Delsarte–Yudin bounds for 33 particles on the sphere S³ with the soft-core repulsion 1/(1 + r³)

N = 33 classical particles lie on the unit sphere in ℝ⁴, and r is the chord between two. The energy E sums 1/(1 + r³) over all 528 pairs, and E₀ is its minimum. Particles may coincide.

Bounds are rounded outwards (lower ones down, upper ones up). Gaps and the slack on the trial come from the printed bounds, and shares of the slack are rounded so that they add up.

Write 1/(1 + r³) as f(t), with t = x·y = 1 − r²/2. The zonal polynomials of S³ are P₁ = t, P₂ = (4t² − 1)/3, P₃ = 2t³ − t, P₄ = (16t⁴ − 12t² + 1)/5, P₅ = (16t⁵ − 16t³ + 3t)/3, … By the addition theorem, each structure factor S_k = 1 + (2/33) Σ_pairs P_k(t) is a sum of squares. For h = Σ c_k P_k,
E = 544.5 c₀ − 16.5 h(1) + Σ_pairs (f − h) + 16.5 Σ_(k≥1) c_k S_k,
so E₀ ≥ 544.5 c₀ − 16.5 h(1) if h ≤ f and c₁, c₂, … ≥ 0. Numerically f = 0.336 + 0.387 P₁ + 0.236 P₂ + 0.0917 P₃ + 0.0123 P₄ − 0.0156 P₅ − 0.0182 P₆ − 0.0129 P₇ + … The negative P₅ term rules out h = f.

Linear programs find h, and interval arithmetic proves h ≤ f. The dual optimum (uncertified) gives a particle w partners at each contact point t, and its first negative S_k shows the least degree worth trying next.
degree | t (w) with w ≥ 0.01 | f(t) | lower bound | next S_k ≤ −0.002 (k ≤ 20) | seconds
1 | −0.031 (32) | 0.252 | 133.2 | S₂ = −9.6 | 0.06
2 | −1 (6.2), 0.202 (25.8) | 0.111, 0.332 | 152.4 | S₃ = −10 | 0.08
3 | −0.562 (13.9), 0.352 (17.4), 1 (0.71) | 0.153, 0.404, 1 | 162.676 | S₄ = −2.4 | 0.06
4 | −0.608 (12.2), 0.274 (18.4), 1 (1.4) | 0.148, 0.364, 1 | 162.850 | S₇ = −1.2 | 0.07
7 | −0.663 (8.2), −0.403 (5), 0.298 (17.5), 1 (1.3) | 0.142, 0.175, 0.375, 1 | 162.950 | – | 0.08

The best of 300 descents puts the particles on 15 sites, to within r = 0.02: 3 sites holding 3 and 12 sites holding 2. Between sites t runs from −0.761 to 0.435. Its S_k start 0.0019, 0.0066, 0.060, 0.53, 5.8, 3.1, 0.72. Its verified energy gives 162.950 ≤ E₀ ≤ 163.334. Random positions average 177.21, so the correlation energy (the amount that the upper bound saves) is 13.88. Relative to the correlation energy, the gap is 217% at degree 1, 79% at 2, 4.7% at 3, 3.5% at 4 and 2.8% at 7.

A short certificate is exactly
h = 0.32955 + 0.3707 P₁ + 0.2117 P₂ + 0.0763 P₃ + 0.0061 P₄ + 0.0056 P₇,
with h ≤ f proved on 23 subintervals. It has h(1) = 0.99995 against f(1) = 1, so E₀ ≥ 162.940. Its slack on the trial is 0.394. From unrounded values, the S_k supply 58.5% of that, including S₁ (3.0%), S₂ (5.9%), S₃ (19.2%), S₄ (13.6%) and S₇ (16.8%). The table shares out the rest, assigning the trial's pairs to the nearest local minimum of f − h.
t | P₁, P₂, P₃, P₄, P₇ | f | h | pairs | share of slack
−0.659 | −0.659, 0.246, 0.087, −0.239, −0.084 | 0.14197 | 0.14196 | 130 | 2.5%
−0.409 | −0.409, −0.11, 0.272, −0.112, −0.031 | 0.17450 | 0.17449 | 74 | 0.9%
0.298 | 0.298, −0.215, −0.245, 0.012, −0.086 | 0.37543 | 0.37541 | 303 | 37.8%
1 | 1, 1, 1, 1, 1 | 1.00000 | 0.99995 | 21 | 0.3%

The same h gives E₀ ≥ 0.164775N² − 0.499975N for every N.
N | lower | trial's sites × occupancy | upper
31 | 142.849 | 1×3 + 14×2 | 143.094
32 | 152.730 | 2×3 + 13×2 | 153.042
33 | 162.940 | 3×3 + 12×2 | 163.334
34 | 173.480 | 4×3 + 11×2 | 173.914
35 | 184.350 | 3×3 + 13×2 | 184.799

Must particles come close? If all pairs have r ≥ r₀, h ≤ f is only needed there, and degree 20 gives E ≥ 162.986 for r₀ = 0.05, E ≥ 163.084 for r₀ = 0.1 and E ≥ 163.420 for r₀ = 0.2. The last exceeds the upper bound, so every ground state has a pair with r < 0.2.